Ground-state bootstrap of three planar rotors with nematic coupling

The angles φⱼ have period 2π, and nⱼ = −i ∂/∂φⱼ has no cut-off. H = n₁² + 2n₂² + n₃² + V, with
  V = −6 cos 2φ₁ − 6 cos 2φ₂ + 2 cos 2φ₃ − 4 cos(2φ₁ − 2φ₃) − 4 cos(2φ₁ − 2φ₂) − 4 cos(2φ₂ − 2φ₃).
Bound the ground energy E₀ on both sides.

Bounds are rounded outwards (lower ones down, upper ones up). Gaps and growth factors come from the printed numbers.

The ground state is invariant under φ₃ → φ₃ + π, φ₂ → φ₂ + π, φ₁ → φ₁ + π and (φ₁, φ₂, φ₃) → (−φ₁, −φ₂, −φ₃). For an angle θ, write i[H, θ] = 2κm with [θ, m] = i, and V′ = i[m, V]. The stationarity of m sin tθ is the recursion 2κt⟨m cos tθ m⟩ = ⟨V′ sin tθ⟩ − ½κt³⟨cos tθ⟩. For instance, at t = 1:
  θ = 2φ₁: κ = 4, m = 0.5n₁, V′ = 6 sin 2φ₁ + 4 sin(2φ₁ − 2φ₃) + 4 sin(2φ₁ − 2φ₂)
    ⟨m cos θ m⟩ = 0.375 − 0.25⟨cos 2φ₁⟩ + 0.25⟨cos 2φ₂⟩ + 0.25⟨cos 2φ₃⟩ − 0.375⟨cos 4φ₁⟩ − 0.25⟨cos(4φ₁ − 2φ₃)⟩ − 0.25⟨cos(4φ₁ − 2φ₂)⟩
  θ = 2φ₁ − 2φ₃: κ = 8, m = 0.25n₁ − 0.25n₃, V′ = 3 sin 2φ₁ + sin 2φ₃ + 4 sin(2φ₁ − 2φ₃) + 2 sin(2φ₁ − 2φ₂) + 2 sin(2φ₂ − 2φ₃)
    ⟨m cos θ m⟩ = (4 − ⟨cos 2φ₁⟩ + 3⟨cos 2φ₃⟩ − 8⟨cos(2φ₁ − 2φ₃)⟩ + 2⟨cos(2φ₁ − 2φ₂)⟩ + 2⟨cos(2φ₂ − 2φ₃)⟩ − 3⟨cos(4φ₁ − 2φ₃)⟩ + ⟨cos(2φ₁ − 4φ₃)⟩ − 4⟨cos(4φ₁ − 4φ₃)⟩ − 2⟨cos(4φ₁ − 2φ₂ − 2φ₃)⟩ − 2⟨cos(2φ₁ + 2φ₂ − 4φ₃)⟩)/32

For a real periodic F, H is the local energy ε = (H exp F)/exp F plus a positive form in the operators ∂ⱼ − ∂ⱼF. Take
  F = 0.76 cos 2φ₁ + 0.46 cos 2φ₂ + 0.16 cos 2φ₃ + 0.27 cos(2φ₁ − 2φ₃) + 0.17 cos(2φ₁ − 2φ₂) + 0.2 cos(2φ₂ − 2φ₃)
  ∂₁F = −1.52 sin 2φ₁ − 0.54 sin(2φ₁ − 2φ₃) − 0.34 sin(2φ₁ − 2φ₂)
  ∂₂F = −0.92 sin 2φ₂ + 0.34 sin(2φ₁ − 2φ₂) − 0.4 sin(2φ₂ − 2φ₃)
  ∂₃F = −0.32 sin 2φ₃ + 0.54 sin(2φ₁ − 2φ₃) + 0.4 sin(2φ₂ − 2φ₃)
  ε = −2.7578 − 3.7584 cos 2φ₁ − 2.9648 cos 2φ₂ + 1.0832 cos 2φ₃ + 1.1552 cos 4φ₁ − 2.112 cos(2φ₁ − 2φ₃) − 2.176 cos(2φ₁ − 2φ₂) + 0.8464 cos 4φ₂ − 1.7836 cos(2φ₂ − 2φ₃) + 0.0512 cos 4φ₃ + 0.8208 cos(4φ₁ − 2φ₃) + 0.5168 cos(4φ₁ − 2φ₂) + 0.1728 cos(2φ₁ − 4φ₃) + 0.6256 cos(2φ₁ − 4φ₂) + 0.736 cos(4φ₂ − 2φ₃) + 0.128 cos(2φ₂ − 4φ₃) + 0.2916 cos(4φ₁ − 4φ₃) + 0.1836 cos(4φ₁ − 2φ₂ − 2φ₃) + 0.1734 cos(4φ₁ − 4φ₂) + 0.216 cos(2φ₁ + 2φ₂ − 4φ₃) + 0.272 cos(2φ₁ − 4φ₂ + 2φ₃) + 0.24 cos(4φ₂ − 4φ₃)
A sum of squares proves ε ≥ −10.2, so E₀ ≥ −10.2.

At level L, an operator O combines products of up to L of V's exponentials, and of up to L − 1 with one nⱼ. Every state has ⟨O†O⟩ ≥ 0, and the ground state is stationary and has ⟨O†[H, O]⟩ ≥ 0 too. The least and greatest ⟨H⟩ that they allow bound E₀, by exactly checked semidefinite duals. The gap is from the lower bound to the best trial energy, relative to the energy gained from V, −E₀ ≈ 8.36.

L | operators | lower, from ⟨O†O⟩ alone | lower | upper | gap | seconds
1 | 16 | −10.09 | −9.60 | none | 0.15 | 0.1
2 | 94 | −8.54 | −8.379 | −4.43 | 0.0028 | 31

Trial states give E₀ ≤ −7.80 (a product state) and E₀ ≤ −8.356 (all |nⱼ| ≤ 13). With constraints left out at level 2:

restriction | lower | distance from the best trial energy grows by
no product of two exponentials | −8.59 | ×10
no new operator uses 2φ₂ | −8.452 | ×4.2
no new operator uses 2φ₃ | −8.402 | ×2.0

The constraints bound other means too. The last two columns are uncertified.

mean of | certified at level 2, with ⟨H⟩ ≤ the trial energy | an optimum of ⟨O†O⟩ ≥ 0 at level 1 | product state
cos(2φ₁ − 2φ₂) | [0.574, 0.602] | 0.61 | 0.54
cos(2φ₁ − 2φ₃) | [0.512, 0.569] | 0.58 | 0.48
cos(2φ₂ − 2φ₃) | [0.463, 0.516] | 0.53 | 0.42
cos 2φ₁ | [0.746, 0.762] | 0.75 | 0.79

Second-order perturbation theory gives −9.58, which is provably too low. The harmonic approximation min V + ½Σω, with min V ≈ −22 and ω ≈ 4.17, 11.00, 15.67, gives −6.58, which is provably too high.